Particular solutions in a notched hexagon

The vertices are A(0, 0), B(7, 1), C(8, 4), D(5, 3), E(2, 4) and F(0, 1), anticlockwise. Enclose the lowest eigenvalues of the continuum −∇² with hard walls.

Bounds are rounded outwards (lower ones down, upper ones up), and the relative error ε is rounded up.

In polar coordinates about a corner, with θ = 0 on the next side and continuous across the polygon, write [ν] = J_ν(1.2r) sin νθ. If ν is a multiple of 180°/angle, this vanishes on both adjacent sides. The sum u of the terms below solves −∇²u = 1.2²u exactly, and is fitted to be small on the walls. Every fit starts from an accurate finite-element estimate of the level.

corner | angle | terms | r, θ at (3, 2) | value there
A | 81.87° | −0.59[2.199] + 1.76[4.397] | 3.606, 25.6° | 0.263
B | 116.57° | −0.37[1.544] + 2.22[3.088] − 1.64[4.633] | 4.123, 94.4° | −1.263
C | 53.13° | 2.63[3.388] | 5.385, 3.4° | 0.059
D | 216.87° | 0.59[0.830] + 0.52[1.660] + 0.36[2.490] − 0.28[3.320] + 0.35[4.150] | 2.236, 45.0° | 0.486
E | 105.26° | 0.67[1.710] + 0.73[3.420] | 2.236, 60.3° | 0.276
F | 146.31° | 1.24[1.230] − 1.78[2.461] + 1.27[3.691] | 3.162, 108.4° | 1.180

side | u at its midpoint, corner by corner | proved bound on its size along the side
AB | 0.008 + 0.200 − 0.030 − 0.176 = 0.002 | 0.035
BC | −0.367 + 0.118 + 0.020 + 0.238 = 0.009 | 0.028
CD | −0.339 + 0.463 + 0.223 − 0.346 = 0.001 | 0.023
DE | 0.305 − 0.279 − 0.613 + 0.589 = 0.002 | 0.029
EF | −0.404 + 0.135 + 0.273 + 0.008 = 0.012 | 0.040
FA | 0.138 + 0.039 − 0.249 + 0.069 = −0.003 | 0.021

On the disc of radius 1.55 about (3, 2), the angular mean of u is 1.001 J₀(1.2r), whose square integrates to 1.001²π×1.55²(J₀² + J₁²), with J₀ = 0.305 and J₁ = 0.582 at the rim. So ‖u‖ ≥ 1.80. Then ε = (wall maximum)√area/‖u‖ ≤ 0.040√20/1.80 ≤ 0.10, and Moler–Payne puts a level between 1.2²/(1 ± ε), in [1.30, 1.60]. It is λ₁, since finite elements prove λ₂ ≥ 2.30. Longer sums, with the wavenumber refitted, give:

terms | relative error ε | lower | upper | time
24 | 0.0075 | 1.442 | 1.465 | 0.4 s
32 | 0.0011 | 1.4516 | 1.4549 | 0.3 s
40 | 0.00013 | 1.45308 | 1.45347 | 0.5 s
48 | 2.0×10⁻⁵ | 1.453247 | 1.453306 | 0.5 s

With one corner left out and all 40 terms placed at the others, ε is 0.13 without D (ν = 0.830), 0.0063 without E (ν = 1.710), 0.0058 without F (ν = 1.230), 0.0048 without B (ν = 1.544), 0.00030 without A (ν = 2.199) and 0.00014 without C (ν = 3.388).

Higher levels are enclosed in the same way, and numbered by finite-element bounds on their neighbours.

level | the one before ≤ | the next ≥ | ε, 48 terms | enclosure
2 | 1.46 | 3.22 | 4.0×10⁻⁵ | 2.32685 to 2.32705
3 | 2.33 | 4.12 | 0.00012 | 3.26207 to 3.26286
4 | 3.27 | 4.88 | 0.00014 | 4.1839 to 4.1851